Casimir bounds for Cr₈ as a doubly bridged double cubane

All 8 sites are Cr³⁺ (s = 3/2). H = Σ J Sᵢ·Sⱼ over 14 bonds (model values, cm⁻¹):
J = 12 on 1–3, 1–4, 2–3, 2–4, 6–7, 6–8
J = 10 on 3–4, 5–6
J = 6 on 3–6
J = 4 on 1–2, 4–5, 5–7, 5–8, 7–8
Bound E₀, the lowest of its 65,536 energies, by splitting H into solvable pieces.

Bounds are rounded outwards (lower ones down, upper ones up). Gaps, the slack and its shares come from the printed numbers.

If H is a sum of pieces, E₀ is at least the sum of their lowest eigenvalues. S(A) sums the spins on the sites A, so S(A)² = Σ s(s+1) + 2Σ Sᵢ·Sⱼ. Two such spins of sizes a and b, coupled to c (written a ⊗ b → c), have S(A)·S(B) = [c(c+1) − a(a+1) − b(b+1)]/2. Images are under the 4 symmetries generated by (7 8) and (1 2).

Minimizing each bond, E₀ ≥ −5×4×(3/2)×(3/2 + 1) − 6×12×(3/2)×(3/2 + 1) − 2×10×(3/2)×(3/2 + 1) − 6×(3/2)×(3/2 + 1) = −442.5. That would need S₃·S(1,2,4,6) = −4×3.75 = −15, below its minimum −10.5.

A star is a site with some of its neighbours. A linear program shares the couplings among stars:
  2 S₄·S(1,2,3,5) ≥ −2×(3/2)×(6 + 1) = −21
  2 S₁·S(2,3,4) ≥ −2×(3/2)×(9/2 + 1) = −16.5; likewise S₂·S(1,3,4)
  6 S₃·S(1,2,6) ≥ −6×(3/2)×(9/2 + 1) = −49.5
  8 S₄·S(1,2,3) ≥ −8×(3/2)×(9/2 + 1) = −66
  2 S₅·S(4,7,8) ≥ −2×(3/2)×(9/2 + 1) = −16.5
  10 S₆·S(5,7,8) ≥ −10×(3/2)×(9/2 + 1) = −82.5
  2 S₇·S(5,6,8) ≥ −2×(3/2)×(9/2 + 1) = −16.5; likewise S₈·S(5,6,7)
  4 S₃·S(1,2) ≥ −4×(3/2)×(3 + 1) = −24
Pairs in several pieces get their full J: 2×2 = 4 on 1–2, 4–5, 5–7, 7–8; 6 + 4 + 2 = 12 on 1–3; 8 + 2×2 = 12 on 1–4; 8 + 2 = 10 on 3–4; 10 + 2 = 12 on 6–7 (and pairs equivalent by symmetry). So E₀ ≥ −21 − 2×16.5 − 49.5 − 66 − 16.5 − 82.5 − 2×16.5 − 24 = −325.5. No weights do better: ⟨Sᵢ·Sⱼ⟩ = −2.25 on 1–2, 3–4, 3–6, 4–5, 5–6, 7–8; −3 on 1–3, 1–4, 2–3, 2–4, 5–7, 5–8, 6–7, 6–8 obeys all such inequalities at this energy. But it makes S(1,2,3,4)² = 15 + 2×(−2×2.25 − 4×3) = −18, below its minimum 0.

Adding triangles and tetrahedra:
  6 S₆·S(3,5,7,8) ≥ −6×(3/2)×(6 + 1) = −63
  5 S(1,2,3,4)² ≥ 0
  2 S(5,6,7,8)² ≥ 0
  2 S₃·S(1,2) ≥ −2×(3/2)×(3 + 1) = −12
  2 S₄·S(1,5) ≥ −2×(3/2)×(3 + 1) = −12; likewise S₄·S(2,5)
  2 S₆·S(7,8) ≥ −2×(3/2)×(3 + 1) = −12
  −6 S₁·S₂ ≥ −6×(3/2)×(3/2) = −13.5
Pairs in several pieces get their full J: 10 − 6 = 4 on 1–2; 10 + 2 = 12 on 1–3, 1–4; 2×2 = 4 on 4–5; 6 + 4 = 10 on 5–6; 6 + 4 + 2 = 12 on 6–7 (and pairs equivalent by symmetry). Subtract the squares' s(s+1) terms, 28×3.75 = 105. So E₀ ≥ −63 − 12 − 2×12 − 12 − 13.5 − 105 = −229.5. Bicliques such as S(1,2)·S(3,4) gain nothing.

S(A)², S(B)² and S(A)·S(B) commute, so mixed pieces are solvable too, bonded or not:
  −1.8 S₃·S(4…8) + 0.55 S(4…8)² is least at 3/2 ⊗ 3/2 → 3: −1.8×2.25 + 0.55×3.75 = −1.9875
  −1.1 S(3,4)·S(6,7,8) − 0.1 S(3,4)² + 0.7 S(6,7,8)² is least at 3 ⊗ 3/2 → 9/2: −1.1×4.5 − 0.1×12 + 0.7×3.75 = −3.525
  −1.1 S₅·S(1,2,3,4) + S(1,2,3,4)² is least at 3/2 ⊗ 0 → 3/2: −1.1×0 + 0 = 0
  8.9 S₆·S(3,5,7,8) + 1.45 S(3,5,7,8)² is least at 3/2 ⊗ 4 → 5/2: 8.9×(−7.5) + 1.45×20 = −37.75
  10 S₃·S(1,2,4) + 3 S(1,2,4)² is least at 3/2 ⊗ 5/2 → 1: 10×(−5.25) + 3×8.75 = −26.25
  4 S₄·S(1,2,5) + 0.55 S(1,2,5)² is least at 3/2 ⊗ 9/2 → 3: 4×(−8.25) + 0.55×24.75 = −19.3875
  0.6 S₆·S(7,8) − 0.7 S(7,8)² is least at 3/2 ⊗ 3 → 3/2: 0.6×(−6) − 0.7×12 = −12
  −5.1 S₁·S₂ ≥ −5.1×(3/2)×(3/2) = −11.475
Pairs in several pieces get their full J: 6 + 2 + 1.1 − 5.1 = 4 on 1–2; 10 + 2 = 12 on 1–3; 6 + 4 + 2 = 12 on 1–4; 1.1 − 1.1 = 0 on 1–5, 4–6, 4–7; 10 + 2 − 0.2 − 1.8 = 10 on 3–4; 2.9 − 1.1 − 1.8 = 0 on 3–5, 3–7; 8.9 − 1.1 − 1.8 = 6 on 3–6; 4 + 1.1 − 1.1 = 4 on 4–5; 8.9 + 1.1 = 10 on 5–6; 2.9 + 1.1 = 4 on 5–7; 8.9 + 1.4 + 1.1 + 0.6 = 12 on 6–7; 2.9 + 1.4 + 1.1 − 1.4 = 4 on 7–8. Subtract the squares' s(s+1) terms, 23.7×3.75 = 88.875. So E₀ ≥ −1.9875 − 3.525 − 37.75 − 26.25 − 19.3875 − 12 − 11.475 − 88.875 = −201.25.

Any state's mean energy bounds E₀ from above. A collinear state with 3, 4, 7, 8 down frustrates 1–2, 3–4, 5–6, 7–8 and gives −6×27 − 13.5 − 3×9 + 2×9 + 2×22.5 = −139.5. In a coupled state Sᵢ acts as gᵢS(A) (projection theorem), with g = 1 at first. Joining A to B adds the energy K times the product S(A)·S(B), where K = Σ J gᵢgⱼ over the bonds between them:
  Align S(1,2) to 3: g = 1/2, inner bonds 4×2.25 = 9.
  Align S(7,8) to 3: g = 1/2, inner bonds 4×2.25 = 9.
  S₆ with S(7,8), 3/2 ⊗ 3 → 3/2: product (3.75 − 3.75 − 12)/2 = −6, K = 2×12×(1/2) = 12, energy −72; g scales by (3.75 − 6)/3.75 = −3/5 and 8/5.
  S(1,2) with S₃, 3 ⊗ 3/2 → 3/2: product (3.75 − 12 − 3.75)/2 = −6, K = 2×12×(1/2) = 12, energy −72; g scales by (12 − 6)/3.75 = 8/5 and −3/5.
  S(1,2,3) with S₅, 3/2 ⊗ 3/2 → 3: product (12 − 3.75 − 3.75)/2 = 2.25, K = 0, energy 0; g scales by 1/2 and 1/2.
  S(1,2,3,5) with S₄, 3 ⊗ 3/2 → 3/2: product (3.75 − 12 − 3.75)/2 = −6, K = 2×12×(2/5) + 10×(−3/10) + 4×(1/2) = 8.6, energy −51.6; g scales by (12 − 6)/3.75 = 8/5 and −3/5.
  S(1…5) with S(6,7,8), 3/2 ⊗ 3/2 → 0: product (0 − 3.75 − 3.75)/2 = −3.75, K = 6×(−3/5)×(−12/25) + 10×(−3/5)×(4/5) + 2×4×(4/5)×(4/5) = 2.048, energy −7.68.
So E₀ ≤ 2×9 − 2×72 − 51.6 − 7.68 = −185.28, with S = 0.

method | certified E₀ | relative gap to −191.51
14 bonds | ≥ −442.50 | 131%
+ 60 stars | ≥ −325.50 | 70%
+ 10 triangles and tetrahedra | ≥ −229.50 | 20%
+ 7 bicliques | ≥ −229.50 | 20%
8 pieces as above | ≥ −201.25 | 5.1%
best mixed pieces found (0.1 s) | ≥ −200.82 | 4.9%
SDP, ⟨O†O⟩ ≥ 0 for O linear in the spins (17 moments, <0.1 s) | ≥ −239.56 | 25%
SDP, O quadratic (201 moments, 0.1 s) | ≥ −193.06 | 0.81%
collinear | ≤ −139.50 | 27%
coupled | ≤ −185.28 | 3.3%
matrix-product state (16 multiplets kept, S = 1, 2 s) | ≤ −191.51 | 0

Uncertified ⟨Sᵢ·Sⱼ⟩, averaged over images, in the matrix-product state (coupled state in brackets): 2.25 (2.25) on 1–2, −2.85 (−3.00) on 1–3, −2.78 (−2.40) on 1–4, 1.95 (1.80) on 3–4, −1.78 (−1.08) on 3–6, −2.02 (−3.00) on 4–5, 0.35 (1.80) on 5–6, −1.55 (−2.40) on 5–7, −2.76 (−3.00) on 6–7, 2.25 (2.25) on 7–8. The last split's slack, −191.51 + 201.25 = 9.74, divides among its pieces by how far their means in that state (from unrounded correlations) exceed their minima:
piece | mean | minimum | share with images
8.9 S₆·S(3,5,7,8) + 1.45 S(3,5,7,8)² | −35.0 | −37.75 | 28%
10 S₃·S(1,2,4) + 3 S(1,2,4)² | −23.7 | −26.25 | 26%
−1.1 S(3,4)·S(6,7,8) − 0.1 S(3,4)² + 0.7 S(6,7,8)² | −1.93 | −3.525 | 16%
−1.1 S₅·S(1,2,3,4) + S(1,2,3,4)² | 1.1 | 0 | 11%
−1.8 S₃·S(4…8) + 0.55 S(4…8)² | −1.25 | −1.9875 | 8%
4 S₄·S(1,2,5) + 0.55 S(1,2,5)² | −18.70 | −19.3875 | 7%
0.6 S₆·S(7,8) − 0.7 S(7,8)² | −11.71 | −12 | 3%
−5.1 S₁·S₂ | −11.475 | −11.475 | 0%
Rounding makes the shares total 99%.